Four quantum particles joined as a network of 4 bonds: bounds from springs

Four distinguishable particles of mass 1, except that numbers 2 and 3 have mass 4, move in the two-dimensional continuum at zero total momentum. They are bonded along 14, 23, 24, 34, and H = Σpᵢ²/2mᵢ + Σ_bonds v(r), with ħ = 1. Bound the ground-state energy E for v = −1/r and v = r³.

Bounds are rounded outwards (lower ones down, upper ones up), and the constants in their formulas in the safe direction. Percentages come from the printed numbers.

If the kinetic energy is at least Σap², with each p conjugate to its bond, then E is at least the sum of the lowest levels e(a) of ap² + v. The naive split divides each particle's 1/2m equally among its bonds. Any springs kr²/2 on the bonds give a split that wastes nothing: if their ground state has ⟨r²⟩ = D on a bond, then a = kD²/2 and p = Σₗ⟨rₗ·r⟩pₗ/⟨r²⟩ (optimized Hall–Post). In the tables D, a and e are rounded down in turn, and sums count each bond of a row. For k = 1 the normal modes' z = ω² solve (4z − 3)(4z² − 17z + 10) = 0, and are 0.705, 0.750, 3.54, so Σω = ΣD ≈ 3.59.
bonds | naive a | D | a
14 | 1/2 + 1/6 = 2/3 | 1.315362 | 0.865088
23 | 1/16 + 1/16 = 1/8 | 0.577350 | 0.166666
24, 34 | 1/16 + 1/6 = 11/48 | 0.847931 | 0.359493

For v = −1/r, scaling gives e(a) = −1/a. The best springs obey k ∝ 1/D^(3/2), solved by iteration (0.03 s) and rounded.
bond | naive e | e at k = 1 | tuned k | D | a | e
14 | −1.500 | −1.156 | 0.029 | 7.0191 | 0.7143 | −1.400
23 | −8.000 | −6.001 | 1 | 0.6637 | 0.2202 | −4.542
24 (×2) | −4.364 | −2.782 | 0.27 | 1.5894 | 0.3410 | −2.933
Summing over bonds gives E ≥ −18.228 (naive), −12.721 (k = 1) and −11.808 (tuned k). Parabolas α + 11.7 kr²/2 that touch v lie above it, so envelope theory gives Σα + Σω ≤ −8.853 + 1.726 × √11.7, and E ≤ −2.949. A Gaussian with variances sD has ⟨H⟩ ≤ 0.43141/s − 3.9996/√s, so E ≤ −9.270 at s = 0.0465. Write it as exp(−ρ²/4s). Any function of this hyperradius ρ sees at most −0.28761∇² − 8.5099/ρ in 6 dimensions, the operator that reproduces those terms, so E ≤ −10.071. A sum of 50 Gaussians reaches −11.160 (3.4 s).
Thus −11.808 ≤ E ≤ −11.160. Relative to the best upper bound, the three splits fall short by 63%, 14% and 5.8%, and the envelope misses by 74%. Tuning the springs closes 58% of the gap left at k = 1.

For v = r³, scaling gives e(a) ≥ 2.18746 a^(3/5). The best springs obey k ∝ √D, solved by iteration (0.03 s) and rounded.
bond | naive e | e at k = 1 | tuned k | D | a | e
14 | 1.7150 | 2.00528 | 1 | 1.323825 | 0.876256 | 2.02077
23 | 0.6281 | 0.74653 | 0.71 | 0.665190 | 0.157079 | 0.72046
24 (×2) | 0.9037 | 1.18400 | 0.84 | 0.929158 | 0.362600 | 1.19013
Summing over bonds gives E ≥ 4.1505 (naive), 5.11981 (k = 1) and 5.12149 (tuned k). Parabolas α + 2.69 kr²/2 that touch v lie below it, so envelope theory gives Σα + Σω ≥ −0.9168 + 3.3570 × √2.69, and E ≥ 4.5890. A Gaussian with variances sD has ⟨H⟩ ≤ 0.83928/s + 14.502 s^(3/2), so E ≤ 5.1429 at s = 0.272. Functions of its hyperradius see at most −0.55952∇² + 0.88160 ρ³ in 6 dimensions, so E ≤ 5.1322. A sum of 50 Gaussians reaches 5.1259 (1.3 s).
Thus 5.12149 ≤ E ≤ 5.1259. Relative to the best upper bound, the three splits fall short by 19%, 0.12% and 0.086%, and the envelope misses by 10%. Tuning the springs closes 28% of the gap left at k = 1.